Bound states of a waveguide link with two leads

· · A · · · ·
· · B · · C →
· D E F G H ·
I J K L · ↓ ·
M · N · · · ·
· · O · · · ·

The lettered columns are 3, 1, 1, 3, 3 and 3 wide, and the rows, from the top, 3, 1, 3, 1, 2 and 1 high. Each arrow continues its row or column to infinity. With hard walls, bound the eigenvalues λₙ of −∇² below the continuum.

Bounds are rounded outwards (lower ones down, upper ones up). Gaps and binding energies come from the printed numbers.

The leads are 1 and 3 wide, so the continuum's edge is π²/9 = 1.096623. Hersch's method gives each shared border its own number p, and adds p∫ψ² over that border to the energy on one side and −p∫ψ² on the other, which changes nothing in total. Each piece then separates into intervals with these Robin coefficients at their ends (∞ at walls), and λ₁ is at least the lowest piece's level. The table gives each interval's two coefficients and its ground state, with rounded constants and coordinates measured within the piece, and adds up the exact levels, each rounded down.

piece | x ends: ground state | y ends: ground state | level ≥
A | (∞, ∞): sin(πx) | (−3, ∞): sinh(3.00(3−y)) | 9.869 − 9.000 = 0.869
B | (∞, ∞): sin(πx) | (−3, 3): exp(−3y) | 9.869 − 9.000 = 0.869
C | (∞, 3.01): sin(0.946x) | (−1.02, ∞): sinh(0.245(1−y)) | 0.894 − 0.061 = 0.833
D | (∞, −0.89): sin(0.568x) | (0.43, ∞): sin(0.706(3−y)) | 0.322 + 0.498 = 0.820
E | (0.89, −0.24): cos(0.598x − 0.98) | (0.54, 3): sin(0.675(3−y) + 0.22) | 0.357 + 0.455 = 0.812
F | (0.24, 0.37): cos(0.416x − 0.52) | (0.86, ∞): sin(0.798(3−y)) | 0.173 + 0.636 = 0.809
G | (−0.37, −0.34): cosh(0.535(3−x) − 0.75) | (∞, ∞): sin(πy/3) | −0.286 + 1.096 = 0.810
H | (0.34, ∞): sin(0.678(3−x)) | (0.53, 1.02): sin(0.592(3−y) + 0.53) | 0.460 + 0.350 = 0.810
I | (∞, −1.68): sinh(1.68x) | (0.67, ∞): sin(1.91(1−y)) | −2.822 + 3.642 = 0.820
J | (1.68, −0.95): sinh(0.838x + 0.55) | (∞, −0.43): sin(1.24y) | −0.703 + 1.527 = 0.824
K | (0.95, −0.26): sin(0.599x + 0.56) | (3, −0.54): sin(0.675y + 0.22) | 0.358 + 0.455 = 0.813
L | (0.26, ∞): sin(0.650(3−x)) | (∞, −0.86): sin(0.639y) | 0.422 + 0.408 = 0.830
M | (∞, ∞): sin(πx/3) | (∞, −0.67): sinh(0.523y) | 1.096 − 0.274 = 0.822
N | (∞, ∞): sin(πx) | (3.02, −3): sinh(3.00y + 2.9) | 9.869 − 9.000 = 0.869
O | (∞, ∞): sin(πx) | (∞, −3.02): sinh(3.01y) | 9.869 − 9.032 = 0.837

The lead at H, with p = −0.53, has π²/9 − 0.53² ≥ 0.815 and the lead at C, with p = −3.01, has π² − 3.01² ≥ 0.809. So λ₁ ≥ 0.809.

Cutting off a lead 1.5 widths down with a Robin wall of coefficient κ leaves a tail that costs at least its threshold minus κ². So λₙ is at least the smaller of that and the cut region's n-th level, which finite elements bound by Lehmann–Goerisch. The same functions, with tails that decay at the rate κ, give upper bounds. Binding is the edge minus the upper bound.

n | widest lead's κ | lower | upper | binding/edge | gap/binding
1 | 0.4871 | 0.859264 | 0.859300 | 21.6% | 0.015%
2 | 0.3871 | 0.946717 | 0.946731 | 13.7% | 0.0093%

Neumann cuts at the arrows' tails (Robin ones in narrower leads) leave level 3 at or above 1.447, so exactly two levels lie below the edge. The maps give the trial probabilities in percent (uncertified), with the sign of ψ, or ± where both signs matter.

n = 1, with 2% in the leads:
 ·  · <1  ·  ·  ·
 ·  · <1  ·  · <1
 ·  2 12 56 13  9
<1 <1  1  5  ·  ·
<1  · <1  ·  ·  ·
 ·  · <1  ·  ·  ·

n = 2, with 16% in the leads:
  ·   ·  <1   ·   ·   ·
  ·   ·  <1   ·   ·  +1
  ·  −1  −4 −11 +12 +54
 <1  <1  <1  −1   ·   ·
 <1   ·  <1   ·   ·   ·
  ·   ·  <1   ·   ·   ·